Free energy of the Ising antiferromagnet in a field on the square lattice

The infinite square lattice has a site at each integer (x,y). Bonds join sites that differ by (1,0) or (0,1). Each site has a spin + or −, and δᵢⱼ is 1 for equal spins and 0 otherwise, while uᵢ is 1 for + and 0 for −. The Boltzmann weight has a factor (1/2)^δᵢⱼ for each bond and (5/2)^uᵢ for each site. Up to a shift of the energy's zero, that is H = −ΣJσᵢσⱼ − hΣσᵢ with βJ = −0.347 and βh = 0.458. Bound κ = lim Z^(1/N), where Z sums these weights on a rectangle of N sites with free boundaries. The free energy per site is −kT ln κ.

Bounds are rounded outwards (lower ones down, upper ones up). Gaps and percentages come from the printed numbers.

Let λₙ and μₙ be the growth factors of Z per row on an open strip and on a cylinder, with rows of n sites. Building Z column by column instead uses a matrix S that is symmetric, because the weights are mirror symmetric. Rayleigh's principle for S, with half of a strip as trial vector, gives κ^(n−m) ≥ λₙ/λₘ for odd m < n, and tr Sⁿ gives κⁿ ≤ μₙ for even n (Calkin–Wilf).

Each growth factor is the top eigenvalue of a transfer matrix T. Rows equivalent under spatial symmetry form one class. Entry (i, j) sums the weights of all rows of class j that can follow one of class i.

Strip of 1, on +, −: 4T = [5 4; 10 2], so λ₁ = 5/2 ≈ 2.5000.
Strip of 2, on ++, +−, −−: 32T = [25 80 16; 50 100 8; 100 80 4] maps (23, 29, 32) to (3407, 4306, 4748), so 3407/23 ≤ 32λ₂ ≤ 4306/29. Numerically, λ₂ ≈ 4.6370.
Cylinder of 2, joined both ways round, on ++, +−, −−: 64T = [25 160 16; 50 200 8; 100 160 4] maps (45, 57, 56) to (11141, 14098, 13844), so 13844/56 ≤ 64μ₂ ≤ 11141/45. Numerically, μ₂ ≈ 3.8651.
Strip of 3, on +++, ++−, +−+, +−−, −+−, −−−: 256T = [125 400 400 320 320 64; 250 500 800 400 160 32; 250 800 200 160 640 32; 500 1000 400 200 320 16; 500 400 1600 320 80 16; 1000 800 800 160 160 8] maps (35, 44, 45, 49, 58, 56) to (77799, 97422, 99702, 108756, 128316, 123768), so 123768/56 ≤ 256λ₃ ≤ 77799/35. Numerically, λ₃ ≈ 8.6555.
Cylinder of 3, on +++, ++−, +−−, −−−: 512T = [125 1200 960 64; 250 1800 960 32; 500 2400 720 16; 1000 2400 480 8] maps (30, 38, 44, 45) to (94470, 119580, 138600, 142680), so 119580/38 ≤ 512μ₃ ≤ 142680/45. Numerically, μ₃ ≈ 6.1490.
Strip of 4, on ++++, +++−, ++−+, ++−−, +−+−, +−−+, +−−−, −++−, −+−−, −−−−: 2048T = [625 2000 4000 1600 6400 1600 1280 1600 2560 256; 1250 2500 8000 2000 8000 3200 1600 800 1280 128; 1250 4000 5000 2000 8000 800 640 3200 3200 128; 2500 5000 10000 3400 6400 1600 800 1600 1600 64; 2500 5000 10000 1600 13600 1600 800 1600 1600 64; 2500 8000 4000 1600 6400 400 320 6400 2560 64; 5000 10000 8000 2000 8000 800 400 3200 1280 32; 2500 2000 16000 1600 6400 6400 1280 400 640 64; 5000 4000 20000 2000 8000 3200 640 800 800 32; 10000 8000 16000 1600 6400 1600 320 1600 640 16] maps (15, 19, 19, 21, 25, 21, 24, 23, 27, 27) to (494127, 622266, 627366, 688428, 830628, 693228, 794424, 766428, 896424, 895392), so 622266/19 ≤ 2048λ₄ ≤ 766428/23. Numerically, λ₄ ≈ 16.150.
Cylinder of 4, on ++++, +++−, ++−−, +−+−, +−−−, −−−−: 4096T = [625 8000 6400 12800 5120 256; 1250 13000 8000 16000 4480 128; 2500 20000 10000 12800 3200 64; 2500 20000 6400 27200 3200 64; 5000 28000 8000 16000 2080 32; 10000 32000 6400 12800 1280 16] maps (8, 10, 11, 14, 13, 13) to (404488, 511904, 551632, 713632, 659456, 666448), so 551632/11 ≤ 4096μ₄ ≤ 666448/13. Numerically, μ₄ ≈ 12.425.

Each eigenvalue lies between a Rayleigh quotient and the largest ratio (Tv)ᵢ/vᵢ of a positive vector (Collatz–Wielandt), and what follows uses those enclosures unrounded, or the exact values. The table skips some odd n, takes the best m, and gives the least gap so far in ln κ over the estimated entropy, Δ ≈ 0.54 per site.
n | m | κ ≥ | κ ≤ | gap/Δ | time
2 | 1 | 1.8547 | 1.9660 | 11% | <0.01 s
3 | 1 | 1.8606 | – | 10% | <0.01 s
4 | 3 | 1.8658 | 1.8775 | 1.2% | <0.01 s
5 | 3 | 1.8660 | – | 1.1% | <0.01 s
6 | 5 | 1.8661 | 1.8684 | 0.23% | <0.01 s
8 | 7 | 1.86619 | 1.86672 | 0.053% | <0.01 s
10 | 9 | 1.86619 | 1.86634 | 0.015% | 0.01 s
12 | 11 | 1.866195 | 1.866235 | 0.0040% | 0.05 s
14 | 13 | 1.866195 | 1.866207 | 0.0012% | 0.2 s
16 | 15 | 1.8661953 | 1.8661989 | 0.00036% | 0.8 s

Parity matters here: λ₃/λ₂ = 1.86662 exceeds κ and μ₃^(1/3) = 1.832 is below κ. In ln κ, the row n = 4 lies 0.039% of Δ below the best lower bound and 1.1% above the best upper one, whereas the naive λ₄^(1/4) = 2.005 lies 13% above the upper.

Altogether 0.6239017 ≤ ln κ ≤ 0.6239037. Averaging each interaction independently, like Pauling, gives κ ≈ 7/2 × (69/98)² = 1.7351, whose logarithm lies 13% of Δ below the lower bound.